Three Coulomb attractions of strengths 2, 2 and 3 between masses 2, 3 and 12

In the 3D continuum (ħ = 1), three particles with masses 2, 3 and 12 have
H = p₁²/4 + p₂²/6 + p₃²/24 − 2/r₁₂ − 2/r₁₃ − 3/r₂₃.
E is the bottom of the spectrum at zero total momentum.

Final and intermediate bounds are rounded outwards (lower ones down, upper ones up), with their coefficients rounded in the safe direction. Gaps come from the printed bounds.

1. Pairs. If the momentum k is conjugate to a separation r, then ak² − g/r is a hydrogen atom, so at least −g²/(4a). A sum of such terms is at least the sum of their minima. If each particle splits its kinetic energy equally among its pairs, they get a = 5/24, 7/48, 5/48, and E ≥ −(4/(5/24) + 4/(7/48) + 9/(5/48))/4 = −1164/35 ≥ −33.26.

2. Pairs at zero total momentum. Each of these momenta is conjugate to its pair's separation, and is squared using p₁ + p₂ + p₃ = 0:
k₁₂ = 0.7p₁ − 0.3p₂, k₁₂² = 0.7p₁² + 0.3p₂² − 0.21p₃²
k₁₃ = 5p₁/6 − p₃/6, k₁₃² = 5p₁²/6 − 5p₂²/36 + p₃²/6
k₂₃ = 0.7p₂ − 0.3p₃, k₂₃² = −0.21p₁² + 0.7p₂² + 0.3p₃²
The kinetic energy is at least 0.204k₁₂² + 0.174k₁₃² + 0.185k₂₃², term by term:
p₁²: 0.7·0.204 + (5/6)·0.174 − 0.21·0.185 ≤ 1/4
p₂²: 0.3·0.204 − (5/36)·0.174 + 0.7·0.185 ≤ 1/6
p₃²: −0.21·0.204 + (1/6)·0.174 + 0.3·0.185 ≤ 1/24
So E ≥ −(4/0.204 + 4/0.174 + 9/0.185)/4 ≥ −22.82.

3. Local energy. The positive ψ = exp(−2.4r₁₂ − 24r₁₃/7 − 7.2r₂₃) cancels every 1/r, and by Barta's inequality E is at least the least value of
Hψ/ψ = −2.4 − 24/7 − 10.8 − (144/35)·cos θ₁ − 5.76·cos θ₂ − (72/35)·cos θ₃,
where θᵢ is the triangle's angle at i. With unit vectors eᵢ along the opposite sides, taken round the triangle, Σ wᵢ cos θᵢ = w₁w₂w₃(Σ 1/wᵢ² − |Σ eᵢ/wᵢ|²)/2. Here that vector's length is at least 35/72 − 25/144 − 35/144 ≥ 0, so the cosine terms are largest on a line with particle 3 in the middle, where they give 5.76 + 144/35 − 72/35 = 1368/175. So E ≥ −24.45.

4. A trial state. Any state's mean energy bounds E from above. Put r₁₂ = x + y, r₁₃ = x + z, r₂₃ = y + z, with volume r₁₂r₁₃r₂₃ dx dy dz. For the weight exp(−αx − βy − γz), let Π = αβγ. In units of 1/Π³, the overlap (the integral of 1) is 2(α + β + γ)(αβ + αγ + βγ) − 4Π, and the integral of 1/r₁₂ is 2α²β² + (α + β + γ)Π. By parts, ψ = e^(−F) has ⟨p²⟩ = ⟨∇²F⟩/2. Take ψ = exp(−r₁₂ − 2r₁₃ − 7r₂₃/2).
ψ² has (α, β, γ) = (6, 9, 11), Π = 594 and overlap 2·26·219 − 4·594 = 9012. 1/r₁₂ gives 2·54² + 15444 = 21276, 1/r₁₃ gives 2·66² + 15444 = 24156 and 1/r₂₃ gives 2·99² + 15444 = 35046.
Then p₁² gives 21276 + 2·24156 = 69588, p₂² gives 21276 + (7/2)·35046 = 143937 and p₃² gives 2·24156 + (7/2)·35046 = 170973. The kinetic energy is (1/4)·69588 + (1/6)·143937 + (1/24)·170973 = 388083/8 and the net attraction is 2·21276 + 2·24156 + 3·35046 = 196002.
Multiplying the exponents by λ gives ⟨H⟩ ≤ 5.3829λ² − 21.749λ. At λ ≈ 2.020, E ≤ −21.749²/(4·5.3829) ≤ −21.96.

Result: −22.82 ≤ E ≤ −21.96. Relative to the trial state's total binding, 21.96, the gaps are 51.5% (equal shares), 3.9% (tuned shares) and 11.3% (local energy). A large basis gives −22.00 (uncertified), 0.82 above the lower bound and 0.04 below the upper.

Since ⟨k²⟩ ≥ ⟨1/r⟩², step 2 also shows that the true ground state has Σ a(⟨1/r⟩ − g/(2a))² ≤ 22.82 − 21.96 = 0.86. Hence
⟨1/r₁₂⟩ lies within √(0.86/0.204) of 2/(2·0.204), so between 2.84 and 6.96; the trial state has 4.77.
⟨1/r₁₃⟩ lies within √(0.86/0.174) of 2/(2·0.174), so between 3.52 and 7.98; the trial state has 5.41.
⟨1/r₂₃⟩ lies within √(0.86/0.185) of 3/(2·0.185), so between 5.95 and 10.27; the trial state has 7.86.

Second case. Three particles with masses 2, 3 and 12 have
H = p₁²/4 + p₂²/6 + p₃²/24 − 2/r₁₂ − 3/r₁₃ − 2/r₂₃.

1. Pairs. If each particle splits its kinetic energy equally among its pairs, they get a = 5/24, 7/48, 5/48, and E ≥ −(4/(5/24) + 9/(7/48) + 4/(5/48))/4 = −1044/35 ≥ −29.83.

2. Pairs at zero total momentum.
k₁₂ = p₁/2 − p₂/2, k₁₂² = p₁²/2 + p₂²/2 − p₃²/4
k₁₃ = 0.8p₁ − p₃/5, k₁₃² = 0.8p₁² − 0.16p₂² + p₃²/5
k₂₃ = 0.73p₂ − 0.27p₃, k₂₃² = −0.1971p₁² + 0.73p₂² + 0.27p₃²
The kinetic energy is at least 0.185k₁₂² + 0.234k₁₃² + 0.152k₂₃², term by term:
p₁²: (1/2)·0.185 + 0.8·0.234 − 0.1971·0.152 ≤ 1/4
p₂²: (1/2)·0.185 − 0.16·0.234 + 0.73·0.152 ≤ 1/6
p₃²: −(1/4)·0.185 + 0.2·0.234 + 0.27·0.152 ≤ 1/24
So E ≥ −(4/0.185 + 9/0.234 + 4/0.152)/4 ≥ −21.60.

3. Local energy. The positive ψ = exp(−2.4r₁₂ − 36r₁₃/7 − 4.8r₂₃) cancels every 1/r, and by Barta's inequality E is at least the least value of
Hψ/ψ = −2.4 − 54/7 − 4.8 − (216/35)·cos θ₁ − 3.84·cos θ₂ − (72/35)·cos θ₃,
where θᵢ is the triangle's angle at i. With unit vectors eᵢ along the opposite sides, taken round the triangle, Σ wᵢ cos θᵢ = w₁w₂w₃(Σ 1/wᵢ² − |Σ eᵢ/wᵢ|²)/2. Here that vector's length is at least 35/72 − 35/216 − 25/96 ≥ 0, so the cosine terms are largest on a line with particle 3 in the middle, where they give 216/35 + 3.84 − 72/35 = 1392/175. So E ≥ −22.87.

4. A trial state. Take ψ = exp(−r₁₂/2 − 3r₁₃/2 − 3r₂₃/2).
ψ² has (α, β, γ) = (4, 4, 6), Π = 96 and overlap 2·14·64 − 4·96 = 1408. 1/r₁₂ gives 2·16² + 1344 = 1856, 1/r₁₃ gives 2·24² + 1344 = 2496 and 1/r₂₃ gives 2·24² + 1344 = 2496.
Then p₁² gives (1/2)·1856 + (3/2)·2496 = 4672, p₂² gives (1/2)·1856 + (3/2)·2496 = 4672 and p₃² gives (3/2)·2496 + (3/2)·2496 = 7488. The kinetic energy is (1/4)·4672 + (1/6)·4672 + (1/24)·7488 = 6776/3 and the net attraction is 2·1856 + 3·2496 + 2·2496 = 16192.
Multiplying the exponents by λ gives ⟨H⟩ ≤ 1.6042λ² − 11.5λ. At λ ≈ 3.584, E ≤ −11.5²/(4·1.6042) ≤ −20.60.

Result: −21.60 ≤ E ≤ −20.60. Relative to the trial state's total binding, 20.60, the gaps are 44.8% (equal shares), 4.9% (tuned shares) and 11.0% (local energy). A large basis gives −20.66 (uncertified).

In the trial state at λ = 3.584, ⟨p₁²⟩ ≈ 42.622, ⟨p₂²⟩ ≈ 42.622 and ⟨p₃²⟩ ≈ 68.312. The pair terms of step 2 then average:
12: 0.185·25.544 − 2·4.7244 ≈ −4.72, against the minimum −5.41
13: 0.234·40.940 − 3·6.3535 ≈ −9.48, against the minimum −9.62
23: 0.152·41.158 − 2·6.3535 ≈ −6.45, against the minimum −6.58

Third case. Three particles with masses 2, 3 and 12 have
H = p₁²/4 + p₂²/6 + p₃²/24 − 2/r₁₂ − 3/r₁₃ − 3/r₂₃.

1. Pairs. If each particle splits its kinetic energy equally among its pairs, they get a = 5/24, 7/48, 5/48, and E ≥ −(4/(5/24) + 9/(7/48) + 9/(5/48))/4 = −1464/35 ≥ −41.83.

2. Pairs at zero total momentum.
k₁₂ = 0.6p₁ − 0.4p₂, k₁₂² = 0.6p₁² + 0.4p₂² − 0.24p₃²
k₁₃ = 5p₁/6 − p₃/6, k₁₃² = 5p₁²/6 − 5p₂²/36 + p₃²/6
k₂₃ = 3p₂/4 − p₃/4, k₂₃² = −3p₁²/16 + 3p₂²/4 + p₃²/4
The kinetic energy is at least 55k₁₂²/336 + 51k₁₃²/230 + 85k₂₃²/483, term by term:
p₁²: 0.6·(55/336) + (5/6)(51/230) − (3/16)(85/483) = 1/4
p₂²: 0.4·(55/336) − (5/36)(51/230) + (3/4)(85/483) = 1/6
p₃²: −0.24·(55/336) + (1/6)(51/230) + (1/4)(85/483) = 1/24
So E ≥ −(4/(55/336) + 9/(51/230) + 9/(85/483))/4 = −21723/748 ≥ −29.05.

3. Local energy. The positive ψ = exp(−2.4r₁₂ − 36r₁₃/7 − 7.2r₂₃) cancels every 1/r, and by Barta's inequality E is at least the least value of
Hψ/ψ = −2.4 − 54/7 − 10.8 − (216/35)·cos θ₁ − 5.76·cos θ₂ − (108/35)·cos θ₃,
where θᵢ is the triangle's angle at i. Dropping the square leaves ((216/35)·5.76/(108/35) + (216/35)·(108/35)/5.76 + 5.76·(108/35)/(216/35))/2 = 2169/245. So E ≥ −29.77.

4. A trial state. Take ψ = exp(−r₁₂/2 − 3r₁₃/2 − 2r₂₃).
ψ² has (α, β, γ) = (4, 5, 7), Π = 140 and overlap 2·16·83 − 4·140 = 2096. 1/r₁₂ gives 2·20² + 2240 = 3040, 1/r₁₃ gives 2·28² + 2240 = 3808 and 1/r₂₃ gives 2·35² + 2240 = 4690.
Then p₁² gives (1/2)·3040 + (3/2)·3808 = 7232, p₂² gives (1/2)·3040 + 2·4690 = 10900 and p₃² gives (3/2)·3808 + 2·4690 = 15092. The kinetic energy is (1/4)·7232 + (1/6)·10900 + (1/24)·15092 = 8507/2 and the net attraction is 2·3040 + 3·3808 + 3·4690 = 31574.
Multiplying the exponents by λ gives ⟨H⟩ ≤ 2.0294λ² − 15.063λ. At λ ≈ 3.711, E ≤ −15.063²/(4·2.0294) ≤ −27.95.

Result: −29.05 ≤ E ≤ −27.95. Relative to the trial state's total binding, 27.95, the gaps are 49.7% (equal shares), 3.9% (tuned shares) and 6.5% (local energy). A large basis gives −27.99 (uncertified).

In the trial state at λ = 3.711, ⟨p₁²⟩ ≈ 47.517, ⟨p₂²⟩ ≈ 71.617 and ⟨p₃²⟩ ≈ 99.160. The pair terms of step 2 then average:
12: (55/336)·33.359 − 2·5.3824 ≈ −5.30, against the minimum −6.11
13: (51/230)·46.177 − 3·6.7421 ≈ −9.99, against the minimum −10.15
23: (85/483)·69.593 − 3·8.3037 ≈ −12.66, against the minimum −12.79